Casimir inequalities for a spin-(½, 1, ½, 1) Heisenberg strip with four sites, one pentagon and two hexagons per cell

Each cell n ∈ ℤ has spins aₙ, bₙ, cₙ and dₙ of lengths ½, 1, ½ and 1 (ħ = 1), and

H = Σₙ [aₙ·cₙ + aₙ·dₙ + dₙ·cₙ₊₁ + bₙ·aₙ₊₁ + cₙ·bₙ₊₁ + bₙ·bₙ₊₁].

Bound the ground-state energy per cell, e, in exact rationals by adding angular momenta.

Bounds and percentage ranges are rounded outwards (lower ends down, upper ends up), but a fraction's decimal after ≈ is rounded to the nearest. The gap and percentages come from the printed bounds.

Averaged over n, let x = ⟨aₙ·cₙ⟩, y = ⟨aₙ·dₙ + dₙ·cₙ₊₁⟩/2, z = ⟨bₙ·aₙ₊₁ + cₙ·bₙ₊₁⟩/2 and u = ⟨bₙ·bₙ₊₁⟩, so that e = x + 2y + 2z + u. A block here is two groups of spins, with one coupling inside each and one between them. The pairs in a group of total length A add up to [A(A + 1) − Σs(s + 1)]/2, and groups of lengths A ≥ B have a scalar product in [−B(A + 1), AB]. A block's lowest level, averaged over its images under the lattice's symmetries, is a linear inequality on the means, and a linear program combines these.

Single bonds give x ≥ −3/4, y ≥ −1, z ≥ −1 and u ≥ −2, so e ≥ −3/4 − 2 − 2 − 2 = −27/4 = −6.75.

Blocks of three spins:
- a₁·(c₁ + d₁) ≥ −½×(3/2 + 1), so x + y ≥ −5/4 (the last optimum had −7/4).
- c₁·(a₁ + b₂) ≥ −½×(3/2 + 1), so x + z ≥ −5/4 (was −7/4).
- a₂·(b₁ + d₂) ≥ −½×(2 + 1), so y + z ≥ −3/2 (was −2).
- b₂·(b₁ + b₃) ≥ −1×(2 + 1), so u ≥ −3/2 (was −2).
Then e = (1/2)(x + y) + (1/2)(x + z) + (3/2)(y + z) + u ≥ −5/8 − 5/8 − 9/4 − 3/2 = −5. An optimal point is x = −1/2, y = −3/4, z = −3/4, u = −3/2.

Blocks of four spins:
- a₂·(b₁ + c₂ + d₂) ≥ −½×(5/2 + 1), so x + y + z ≥ −7/4 (was −2).
- b₂·(b₁ + c₁ + b₃) ≥ −1×(5/2 + 1), so z + 2u ≥ −7/2 (was −15/4).
Then e = (1/2)(x + y) + (1/2)(x + y + z) + (y + z) + (1/2)(z + 2u) ≥ −5/8 − 7/8 − 3/2 − 7/4 = −19/4 = −4.75. An optimal point is x = −1/4, y = −1, z = −1/2, u = −3/2. Such blocks of five or six gain nothing in x, y, z and u alone.

Bring in the uncoupled p = ⟨aₙ·bₙ + bₙ·cₙ⟩/2, q = ⟨cₙ·dₙ + dₙ·aₙ₊₁⟩/2, r = ⟨aₙ·bₙ₊₁ + bₙ·cₙ₊₁⟩/2 and t = ⟨bₙ·dₙ₊₁ + dₙ·bₙ₊₂⟩/2, which must cancel in the end:
- With b₁ + c₂ + d₂ of length ½, 3/2 or 5/2, 5 a₂·(b₁ + c₂ + d₂) + b₁·c₂ + b₁·d₂ + c₂·d₂ is at least −15/4 − 2 = −23/4, −25/4 − 1/2 = −27/4 or −35/4 + 2 = −27/4, so 5x + 5y + 5z + q + r + t ≥ −27/4.
- (b₁ + c₁ + b₂)² ≥ 3/4 (spin ½ or more) puts its three pairs' sum at or above (3/4 − 2×2 − 3/4)/2, so z + u + p ≥ −2.
- With b₁ + b₂ of length 0, 1 or 2, −2 a₁·(b₁ + b₂) + b₁·b₂ is at least 0 − 2 = −2, −1 − 1 = −2 or −2 + 1 = −1, so u − 2p − 2r ≥ −2.
- With b₁ + c₂ of length ½ or 3/2, −3 d₂·(b₁ + c₂) + 2 b₁·c₂ is at least −3/2 − 2 = −7/2 or −9/2 + 1 = −7/2, so −3q + 2r − 3t ≥ −7/2.
Then e = (1/5)(5x + 5y + 5z + q + r + t) + (1/3)y + (2/3)(y + z) + (1/3)(z + u + p) + (1/2)u + (1/6)(u − 2p − 2r) + (1/15)(−3q + 2r − 3t) ≥ −27/20 − 1/3 − 1 − 2/3 − 3/4 − 1/3 − 7/30 = −14/3 ≈ −4.6667. An optimal point is x = −1/6, y = −1, z = −1/2, u = −3/2, p = 0, q = 1/3, r = 1/4, t = 1.

All two-group blocks of up to six among nine consecutive spins (ordered a₁, b₁, c₁, d₁, a₂, …), with 20 unknowns, give e ≥ −4.4184 from 16 inequalities, a separate certificate that is not printed. The uncoupled p, q, r and t were picked with hindsight, by trying subsets of the means in this program's certificate.

From above, take products of blocks in which two groups at full length are coupled to their least total spin. The projection theorem gives the moments, and a bond between blocks has their product. Periods of 1 and 2 cells were searched.
- Single spins, repeated every two cells: point a₁, b₁, c₂, d₂ up and c₁, d₁, a₂, b₂ down. Then x = −1/4, y = −1/2, z = (−2×1/2 + 2×1/2)/4 = 0 and u = −1, so e ≤ −9/4 = −2.25.
- Pairs, repeated every two cells: couple d₁ with c₂ to total spin ½, pointing down, so that ⟨d₁·c₂⟩ = −1, ⟨dᶻ₁⟩ = −2/3 and ⟨cᶻ₂⟩ = 1/6; likewise d₂ with c₃, pointing up; point a₁, b₁ up and a₂, b₂ down. Then x = −1/12, y = (−2×1/3 − 2×1)/4 = −2/3, z = (−2×1/2 + 2×1/6)/4 = −1/6 and u = −1, so e ≤ −11/4 = −2.75.
- Up to five spins, repeated every two cells: couple a₁ + c₂ (spin 1) with d₁ to a singlet, so that, for example, ⟨a₁·d₁⟩ = −1; likewise a₂ + c₃ with d₂; point b₁ up and b₂ down. Then x = 0, y = −1, z = 0 and u = −1, so e ≤ −3.

Numerically, locally translation-invariant density matrices on 9 spins certify e ≥ −4.099 (2 s for the best cluster tried), and a matrix-product state of bond dimension 32 certifies e ≤ −3.863 (3 s). The gap between the rational bounds −4.4184 (from all two-group blocks) and −3 is 1.42, about 37% of |e| ≈ 3.863. By the numerical bounds, the rational lower bound's own error is 22 to 40% of that gap.

The matrix-product state has x = −0.1602, y = −0.8579, z = −0.3960, u = −1.1959, p = 0.1701, q = 0.2412, r = 0.0222 and t = 0.4326 (uncertified). Its excess over −14/3, which includes its own error, is the sum of each inequality's slack times its multiplier:

inequality | slack | multiplier | product
5x + 5y + 5z + q + r + t ≥ −27/4 | 0.3755 | 1/5 | 0.0751
y ≥ −1 | 0.1421 | 1/3 | 0.0474
y + z ≥ −3/2 | 0.2461 | 2/3 | 0.1641
z + u + p ≥ −2 | 0.5782 | 1/3 | 0.1927
u ≥ −3/2 | 0.3041 | 1/2 | 0.1521
u − 2p − 2r ≥ −2 | 0.4195 | 1/6 | 0.0699
−3q + 2r − 3t ≥ −7/2 | 1.5230 | 1/15 | 0.1015

These products, from the rounded means, add up to 0.8028.